Three-spin clusters in a Heisenberg magnet on an infinite chain of period three

Site i has spin sᵢ and spin vector Sᵢ (ħ = 1). H is the sum of h over all shifts of the site numbers by multiples of 3. Enclose the ground-state energy per cell, e₀, for
  (a) h = 2S₁·S₂ + 3S₂·S₃ + S₃·S₄, with all spins 1/2
  (b) h = 3S₁·S₂ + 2S₂·S₃ + 2S₃·S₄, with all spins 1/2
  (c) h = S₁·S₂ + 2S₂·S₃ + 2S₃·S₄, with all spins 1/2
  (d) h = 3S₁·S₂ + 3S₂·S₃ + 2S₃·S₄, with all spins 1/2

Bounds are rounded outwards (lower ones down, upper ones up). Percentages come from the rounded numbers as printed.

(a) Giving each term its own lowest eigenvalue, e₀ ≥ −9/2. On the doublets of three spins ½, the swaps 2Sᵢ·Sⱼ + ½ act as reflections in mirrors 60° apart. So a cluster with couplings u, v, w has the levels −(u + v + w)/4 ± R/2, with R² = u² + v² + w² − uv − uw − vw, and a quartet at (u + v + w)/4. Translates of a term count as the same term. Split h into these parts:
  2S₁·S₂ + 2S₂·S₃ has R² = 4 + 4 − 4 = 4, minimum −2
  S₂·S₃ + S₃·S₄ has R² = 1 + 1 − 1 = 1, minimum −1
The shared terms add up: 2 + 1 = 3 for S₂·S₃. So e₀ ≥ −3.

For an upper bound, take the state, repeated every six sites, with
  S₂ + S₄ (spin 1) and S₁ + S₃ (spin 1) coupled to spin 0, with scalar product −2
  the singlet S₅·S₆ = −3/4
In a group of sites at its largest spin p, Sᵢ acts as sᵢ/p times the group's spin, and an inner bond gives sᵢsⱼ. A bond between separate factors of the state gives ⟨Sᵢᶻ⟩⟨Sⱼᶻ⟩. Two cells give e₀ ≤ [2·(−1/2) + 3·(−1/2) − 1/2 + 3·(−3/4)]/2 = −21/8 = −2.625.

Hence −3 ≤ e₀ ≤ −2.625, a gap of 14% of the trial energy's depth below the spectrum's mean (at 0). A ring of 12 sites gives −2.827 (uncertified).

(b) Term by term, e₀ ≥ −21/4. Split h into these parts:
  (3/2)S₁·S₂ + (3/2)S₂·S₃ has R² = 9/4 + 9/4 − 9/4 = 9/4, minimum −3/2
  (1/2)S₂·S₃ + (1/2)S₃·S₄ has R² = 1/4 + 1/4 − 1/4 = 1/4, minimum −1/2
  (3/2)S₃·S₄ + (3/2)S₄·S₅ has R² = 9/4, minimum −3/2
Here 3/2 + 3/2 = 3 for S₁·S₂; 3/2 + 1/2 = 2 for S₂·S₃; 1/2 + 3/2 = 2 for S₃·S₄. So e₀ ≥ −7/2 = −3.5.

For an upper bound, take the state, repeated every six sites, with
  S₆ + S₈ (spin 1) and S₇ + S₉ (spin 1) coupled to spin 0, with scalar product −2
  the singlet S₄·S₅ = −3/4
Two cells give e₀ ≤ [3·(−1/2) + 2·(−1/2) + 3·(−3/4) + 2·(−1/2)]/2 = −23/8 = −2.875.

Hence −3.5 ≤ e₀ ≤ −2.875, a gap of 22% of the trial energy's depth below the spectrum's mean (at 0). A ring of 12 sites gives −3.183.

(c) Term by term, e₀ ≥ −15/4. Split h into these parts:
  (1/2)S₁·S₂ + (1/2)S₂·S₃ has R² = 1/4, minimum −1/2
  (3/2)S₂·S₃ + (3/2)S₃·S₄ has R² = 9/4, minimum −3/2
  (1/2)S₃·S₄ + (1/2)S₄·S₅ has R² = 1/4, minimum −1/2
Here 1/2 + 1/2 = 1 for S₁·S₂; 1/2 + 3/2 = 2 for S₂·S₃; 3/2 + 1/2 = 2 for S₃·S₄. So e₀ ≥ −5/2 = −2.5.

For an upper bound, take the state, repeated every six sites, with
  S₃ and S₂ + S₄ (spin 1) coupled to spin 1/2 up, with scalar product −1 and ⟨S₂ᶻ⟩ = ⟨S₄ᶻ⟩ = 1/3, ⟨S₃ᶻ⟩ = −1/6
  S₆ and S₅ + S₇ (spin 1) coupled to spin 1/2 down, with scalar product −1 and ⟨S₅ᶻ⟩ = ⟨S₇ᶻ⟩ = −1/3, ⟨S₆ᶻ⟩ = 1/6
The moments follow from a rule: if spins p and q are coupled to total spin S with Sᶻ = S, the first has the mean z component [S(S+1) + p(p+1) − q(q+1)]/(2S + 2). Two cells give e₀ ≤ [(−1/3)·(1/3) + 2·(−1/2) + 2·(−1/2) + (1/3)·(−1/3) + 2·(−1/2) + 2·(−1/2)]/2 = −19/9 ≤ −2.1111.

Hence −2.5 ≤ e₀ ≤ −2.1111, a gap of 18% of the trial energy's depth below the spectrum's mean (at 0). A ring of 12 sites gives −2.291.

(d) Term by term, e₀ ≥ −6. Split h into these parts:
  2S₁·S₂ + 2S₂·S₃ has R² = 4 + 4 − 4 = 4, minimum −2
  S₂·S₃ + S₃·S₄ has R² = 1, minimum −1
  S₃·S₄ + S₄·S₅ has R² = 1, minimum −1
Here 2 + 1 = 3 for S₁·S₂, S₂·S₃; 1 + 1 = 2 for S₃·S₄. So e₀ ≥ −4.

For an upper bound, take the state, repeated every six sites, with
  S₁ + S₃ (spin 1) and S₂ coupled to spin 1/2 up, with scalar product −1 and ⟨S₁ᶻ⟩ = ⟨S₃ᶻ⟩ = 1/3, ⟨S₂ᶻ⟩ = −1/6
  S₅ and S₄ + S₆ (spin 1) coupled to spin 1/2 down, with scalar product −1 and ⟨S₄ᶻ⟩ = ⟨S₆ᶻ⟩ = −1/3, ⟨S₅ᶻ⟩ = 1/6
Two cells give e₀ ≤ [3·(−1/2) + 3·(−1/2) + 2·(1/3)·(−1/3) + 3·(−1/2) + 3·(−1/2) + 2·(−1/3)·(1/3)]/2 = −29/9 ≤ −3.2222.

Hence −4 ≤ e₀ ≤ −3.2222, a gap of 24% of the trial energy's depth below the spectrum's mean (at 0). A ring of 12 sites gives −3.622.